Frustrating spins 1 on a triply bridged pair of tetrahedra

All 8 sites have spin s = 1. H = Σ J Sᵢ·Sⱼ over 15 bonds:
J = 2 on 1–2, 1–3, 1–4, 5–8, 6–8, 7–8
J = −1 on 2–7, 3–6, 4–5
J = x on 2–3, 2–4, 3–4, 5–6, 5–7, 6–7
As x rises from 0, bound the first point x* at which the ground state's total spin changes.

Bounds are rounded outwards (lower ones down, upper ones up), and the intercepts and slopes of the states' lines are rounded up. Percentages come from the printed bounds.

Write H = A + xB. For x ≤ 0, Lieb–Mattis applies to the sublattices {1,8} and {2…7}, of spins 2×1 = 2 and 6×1 = 6, so S = 4. Let E be the lowest energy with S = 4, and F that of the other 8 sectors. Certified diagonalization (<0.1 s) gives, at x = 0:
S | multiplets | energy ≥ | slope ⟨B⟩ ≤
0 | 91 | −13.381 | 4.070
1 | 232 | −13.848 | 4.428
2 | 280 | −14.984 | 3.708
3 | 238 | −16.436 | 2.999
4 | 154 | −18.529 | 6.000
5 | 76 | −12.808 | 6.000
6 | 28 | −6.656 | 6.000
7 | 7 | 0.999 | 6.001
The one sector left out has energy ≥ 8.999.

Split B into solvable pieces, with S(…) summing spins:
  0.5 S(2,3,4)² ≥ 0; likewise S(5,6,7)²
Subtract the squares' s(s+1) terms, 3×2 = 6. So B ≥ −6. By Weyl, F ≥ −16.436 − 6x while E's state at x = 0 gives E ≤ −18.528 + 6x, so x* ≥ 2.092/12 ≥ 0.174.

E and F are concave, so they lie above their chords and below their states' lines ⟨A⟩ + x⟨B⟩. The spin holds while one of E's lines is under F's chords, and has changed once one of F's lines is under E's chords. A coarse scan first finds the spin changed at x = 1, so start there.
x = 1: E ≥ −12.53 with line −18.528 + 5.999x, and F ≥ −13.997 (S = 2) with line −14.285 + 0.29x.
  −18.528 + 5.999x minus F's chord is −2.092 at 0 and 1.468 at 1, so x* ≥ 1×2.092/3.56 ≥ 0.58.
  S = 3's line from x = 0, −16.435 + 2.999x, minus E's chord is 2.094 at 0 and −0.906 at 1, so x* ≤ 1×2.094/3 ≤ 0.70.
x = 0.65: E ≥ −14.63 with line −18.528 + 6x, and F ≥ −14.487 (S = 3) with line −16.435 + 2.998x.
  [0, 0.65] is safe: at worst, at 0.65, −14.628 < −14.487.
  −18.528 + 5.999x minus F's chord is −0.14165 at 0.65 and 1.468 at 1, so x* ≥ 0.65 + 0.35×0.14165/1.60965 ≥ 0.680.
  −16.435 + 2.998x minus E's chord is 0.1437 at 0.65 and −0.907 at 1, so x* ≤ 0.65 + 0.35×0.1437/1.0507 ≤ 0.698.
x = 0.71: E ≥ −14.2692 with line −18.5286 + 5.9993x, and F ≥ −14.3066 (S = 3) with line −16.4349 + 2.9978x.
  −18.5286 + 5.9993x minus F's chord is −0.142055 at 0.65 and 0.037503 at 0.71, so x* ≥ 0.65 + 0.06×0.142055/0.179558 ≥ 0.6974.
  −16.4349 + 2.9978x minus E's chord is 0.14367 at 0.65 and −0.037262 at 0.71, so x* ≤ 0.65 + 0.06×0.14367/0.180932 ≤ 0.6977.

So 0.6974 ≤ x* ≤ 0.6977. The width is 0.043% of the lower end, and Weyl's bound reached 25% of that end. To first order in x, S = 3 would cross at (−16.436 + 18.529)/(6 − 2.999) ≈ 0.697. Classical spins start to cant near 0.667. Further diagonalization finds a ground state with S = 3 at x = 0.7; S = 2 at x = 1; S = 0 at x = 1.5, 2, 3, 5 and 10.